A one-dimensional cluster A₃B₂ with contact forces

The real line holds three bosons A of mass 1 and two bosons B of mass 4. H = Σpᵢ²/2mᵢ + Σgᵢⱼδ(xᵢ − xⱼ) over ten pairs (ħ = 1), where g(AA) = 1, g(AB) = −2 and g(BB) = −1. Is A₃B₂ stable, and where is the bottom E of its spectrum?

Decimal bounds, including those on the margin of stability, are rounded outwards (lower ones down, upper ones up). Percentages come from the printed bounds.

A pair of reduced mass μ has the cusp exp(−κ|x|), with κ = −μg: κ(AA) = −1 × 1/2 = −1/2, κ(AB) = 2 × 4/5 = 8/5 and κ(BB) = 1 × 2 = 2. So AB is bound at −½ × 8/5 × 2 = −8/5 and B₂ is bound at −½ × 2 × 1 = −1.

Hall–Post: the internal kinetic energy is the sum of the pairs' relative ones with weights (mᵢ + mⱼ)/11, and each weight divides that pair's energy. Dropping the AA repulsion leaves E ≥ −6 × (8/5)/(5/11) − 1/(8/11) = −4499/200 = −22.4950.

Barta: E is at least the least Hψ/ψ of any positive ψ. The product ψ of the ten cusps cancels every δ, and decays in each gap at the rate a = Σκ of the pairs spanning it. With vᵢ = −∂ᵢ ln ψ/mᵢ, the six orderings up to reflection have
ordering | a | v | Hψ/ψ = −Σ½mv² | probability
AAABB | 11/5, 27/5, 48/5, 34/5 | −11/5, −16/5, −21/5, 7/10, 17/10 | −121/50 − 128/25 − 441/50 − 49/50 − 289/50 = −578/25 | 0.0837
AABAB | 11/5, 27/5, 29/5, 34/5 | −11/5, −16/5, −1/10, −1, 17/10 | −121/50 − 128/25 − 1/50 − 1/2 − 289/50 = −346/25 | 0.1386
AABBA | 11/5, 27/5, 29/5, 11/5 | −11/5, −16/5, −1/10, 9/10, 11/5 | −121/50 − 128/25 − 1/50 − 81/50 − 121/50 = −58/5 | 0.4284
ABAAB | 11/5, 29/5, 29/5, 34/5 | −11/5, −9/10, 0, −1, 17/10 | −121/50 − 81/50 − 1/2 − 289/50 = −258/25 | 0.1290
ABABA | 11/5, 29/5, 29/5, 11/5 | −11/5, −9/10, 0, 9/10, 11/5 | −121/50 − 81/50 − 81/50 − 121/50 = −202/25 | 0.1994
BAAAB | 34/5, 29/5, 29/5, 34/5 | −17/10, 1, 0, −1, 17/10 | −289/50 − 1/2 − 1/2 − 289/50 = −314/25 | 0.0209
The least value, in AAABB, proves E ≥ −578/25 = −23.1200. The probabilities go as 1/Πa, halved for ABABA and BAAAB with no separate mirror image, and averaging with their unrounded values gives E ≤ −12.0279.

The v need not be a gradient. Squaring ∂ᵢ + mᵢvᵢ proves E ≥ −max Σ½mv² whenever the separation speeds of two neighbours, before and after their exchange, add up to at least −2g: −2 for AA, 4 for AB and 2 for BB. The optimum rounds to this, with v reversed and negated in mirror images.
ordering | v | Σ½mv²
AAABB | −1.26, −2.26, −3.26, 0.35, 1.35 | 12.5514
AABAB | −1.88, −2.88, −0.52, −0.13, 1.75 | 12.58865
AABBA | −2.1, −3.1, −0.21, 0.79, 2.91 | 12.58045
ABAAB | −2.47, −1.17, 0.47, −0.53, 1.81 | 12.59135
ABABA | −2.77, −1.11, 0, 1.11, 2.77 | 12.6013
BAAAB | −1.7, 1, 0, −1, 1.7 | 12.56
In AABBA, for instance, AA has 2 × (−1) = −2, AB has 2.89 + 1.11 = 4 with ABABA, BB has 2 × 1 = 2 and BA has 2.12 + 1.88 = 4 with AABAB. Hence E ≥ −12.6013.

For an upper bound, let the rate in a gap depend freely on the two groups that it separates: a = 2.4 for A–A₂B₂, 6.7 for B–A₃B, 5.3 for A₂–AB₂, 6.3 for AB–A₂B and 8.5 for B₂–A₃.
ordering | probability | v | Σ½mv² | contacts Σga
AAABB | 0.1106 | −2.4, −2.9, −3.2, 0.45, 1.675 | 18.22 | 2.4 + 5.3 − 17 − 6.7 = −16
AABAB | 0.1493 | −2.4, −2.9, −0.25, −0.4, 1.675 | 12.90 | 2.4 − 10.6 − 12.6 − 13.4 = −34.2
AABBA | 0.4167 | −2.4, −2.9, −0.25, 0.975, 2.4 | 11.99 | 2.4 − 10.6 − 6.3 − 4.8 = −19.3
ABAAB | 0.1256 | −2.4, −0.975, 0, −0.4, 1.675 | 10.47 | −4.8 − 12.6 + 6.3 − 13.4 = −24.5
ABABA | 0.1753 | −2.4, −0.975, 0, 0.975, 2.4 | 9.563 | −4.8 − 12.6 − 12.6 − 4.8 = −34.8
BAAAB | 0.0225 | −1.675, 0.4, 0, −0.4, 1.675 | 11.38 | −13.4 + 6.3 + 6.3 − 13.4 = −14.2
The unrounded entries give E ≤ −12.2281, and sums of 3, 8 and 24 such functions, with identical particles told apart and then symmetrized, give −12.2918, −12.3464 and −12.3639 (8.4 s).

Against E ≤ −12.3639, relative gaps are 82% for Hall–Post, 87% for Barta and 1.8% for the unrounded v, whose bound is −12.5808 (20 ms). Dropping the AA repulsion lowers that to −16.209. Uncertified, the optimum's multipliers (and the trial state) give probability 0.396 (0.403) to AABBA, 0.143 (0.166) to ABABA and 0.165 (0.162) to AABAB, the trial state's three likeliest orderings, while ⟨δ⟩ is 0.97 (1.05) for AA, 2.06 (2.04) for AB and 3.30 (3.35) for BB.

The same bound on the fragments gives thresholds of at least −9.6708 for A + A₂B₂, at least −5.8214 for A₂ + AB₂, at least −4.2142 for AB + A₂B, at least −3.2581 for B + A₃B and −1 for B₂ + A₃. So A₃B₂ is stable, by at least 2.6931, or about 22% of |E|.